Two-sided bounds on the π ionization energies of acetylacetone enol

Acetylacetone enol, C₅H₈O₂, has the SMILES C/C(O)=C/C(C)=O, whose order numbers its heavy atoms. Its heavy atoms are held planar, with these (x, y, z) in Å and their images under x → −x: C1 (0, −0.36, −2.53), C2 (0, 0.31, −1.19), O3 (0, 1.63, −1.25), C4 (0, −0.37, 0.01), C5 (0, 0.36, 1.26), C6 (0, −0.41, 2.57), O7 (0, 1.61, 1.29), H on C1 (0, −1.45, −2.43), H on C1 (−0.88, −0.05, −3.10), H on O3 (0, 1.95, −0.29), H on C6 (0, −1.49, 2.43), H on C6 (0.88, −0.12, 3.15). The other hydrogens lie on the outer bisectors, with C–H = 1.09 Å. π means odd in x. Ĥ is the Coulomb Hamiltonian of 8 of its 10 valence π electrons (46 electrons in all are frozen) in 8 orbitals: π₂² π₃² π₄² π₅² of Hartree–Fock (RHF) in cc-pVDZ, and the 4 virtual π combinations closest to the STO-3G space. Its rounded integrals define a finite-basis problem, not the continuum one. Energies are in eV, with totals counted from E(RHF) = −343.752 Eh. The Fock levels are π₂ −16.16 (34% each on C6 and H), π₃ −14.78 (40% on O3), π₄ −13.51 (47% on O7), π₅ −9.37 (56% on C4), π₆ 4.79 (37% on C2), π₇ 9.50 (31% on C4), π₈ 17.27 (49% on H) and π₉ 17.49 (48% on H). Percentages are uncertified weights of orbitals on atoms (all H together) and, below, of vectors in excitations i → a of the RHF determinant (only the largest are listed).

ψ is the lowest of 1764 ¹A′ states (in Cs). Bound the vertical ionization energies I₁ ≤ I₂ ≤ …, counted within each symmetry, to ²A″ states of C₅H₈O₂⁺ in the same orbitals, with trial spaces of up to n + 1 holes and n particles (1h, 2h1p, …) and sharp floors under higher levels. Bounds are rounded outwards. Widths are taken from the printed bounds; other table entries, intermediate steps and diagnostics use unrounded values.

As exceptions, the intervals for I + ε and comparisons between bounds come from the printed numbers. In the tables, the Ritz value θ₁ is an upper bound, and so is rounded up.

A converged Temple bound fixes ψ's energy at −1.0828. Counted from there, Ritz values θ_j are upper bounds on I_j. Let W be the Gram matrix of their residuals, with W₁₁ = σ₁². Let β_m be level m + 1, rounded down after an untimed diagonalization and proved by a Cholesky factorization, so that I_(m+1) ≥ β_m. If θ_m < β_m, the eigenvalues of the m×m matrix θ_j δ_jk − W_jk/√((β_m − θ_j)(β_m − θ_k)) are lower bounds on I₁ to I_m (Lehmann; Temple for m = 1).

²A″ has 2352 states, beginning with 93% π₅ hole, 79% π₄ hole, 83% π₃ hole and 80% π₂ hole, and β₁ = 12.53, β₂ = 13.87 and β₃ = 15.83. The bare π₅ hole has θ = 9.374 + 1.083, and 28% of its variance is from 2h1p terms; its largest part is 9.4% π₂² π₅ → π₉². At 3h2p, θ₁ = 9.092, θ₂ = 12.609, W₁₁ = 1.822, W₂₂ = 3.549 and |W₁₂| = 0.3054. Temple gives I₁ ≥ 9.092 − 1.822/(12.53 − 9.092) ≈ 8.56. For m = 2 the diagonal is 9.092 − 1.822/4.778 = 8.71 and 12.609 − 3.549/1.261 = 9.79, and the coupling 0.3054/√(4.778×1.261) = 0.124, so I₁ ≥ 8.69 and I₂ ≥ 9.80.
space | size | ms | θ₁ | σ₁ | I₁ ≥ (m = 1) | I₁ ≥ (m = 2) | I₁ ≥ (m = 3) | I₂ without β₁ | I₃ without β₂
1h | 4 | 12 | 10.46 | 5.81 | −5.81 | – | – | ≤ 14.59 | ≤ 15.87
2h1p | 68 | 9 | 9.85 | 5.12 | 0.06 | −19.56 | −23.65 | [4.68, 13.21] | [5.75, 15.03]
3h2p | 412 | 15 | 9.10 | 1.35 | 8.56 | 8.69 | 8.81 | [11.38, 12.61] | [11.58, 13.99]
4h3p | 1176 | 160 | 9.07 | 0.822 | 8.87 | 8.92 | 8.96 | [12.37, 12.55] | [13.15, 13.91]
5h4p | 1940 | 710 | 9.0583 | 0.113 | 9.0545 | 9.0556 | 9.0563 | [12.5308, 12.5380] | [13.844, 13.878]
6h5p | 2284 | 1100 | 9.0582 | 0.0454 | 9.0575 | 9.0577 | 9.0578 | [12.5372, 12.5378] | [13.8709, 13.8765]
At 5h4p, m = 3 is 1.9 times as tight as Temple. At 2h1p, m = 3 is 3.4 times looser than Temple.

The best bounds, including those from β, compare with Koopmans' theorem (ε is the Fock level, as rounded) as follows, for the distinct tabulated levels enclosed to within 2 eV:
state | largest part | I | width/I | Koopmans' −ε | I + ε
1 ²A″ | 93% π₅ hole | [9.0578, 9.0582] | 0.0044% | 9.37 | [−0.3122, −0.3118]
2 ²A″ | 79% π₄ hole | [12.5372, 12.5378] | 0.0048% | 13.51 | [−0.9728, −0.9722]
3 ²A″ | 83% π₃ hole | [13.8709, 13.8765] | 0.040% | 14.78 | [−0.9091, −0.9035]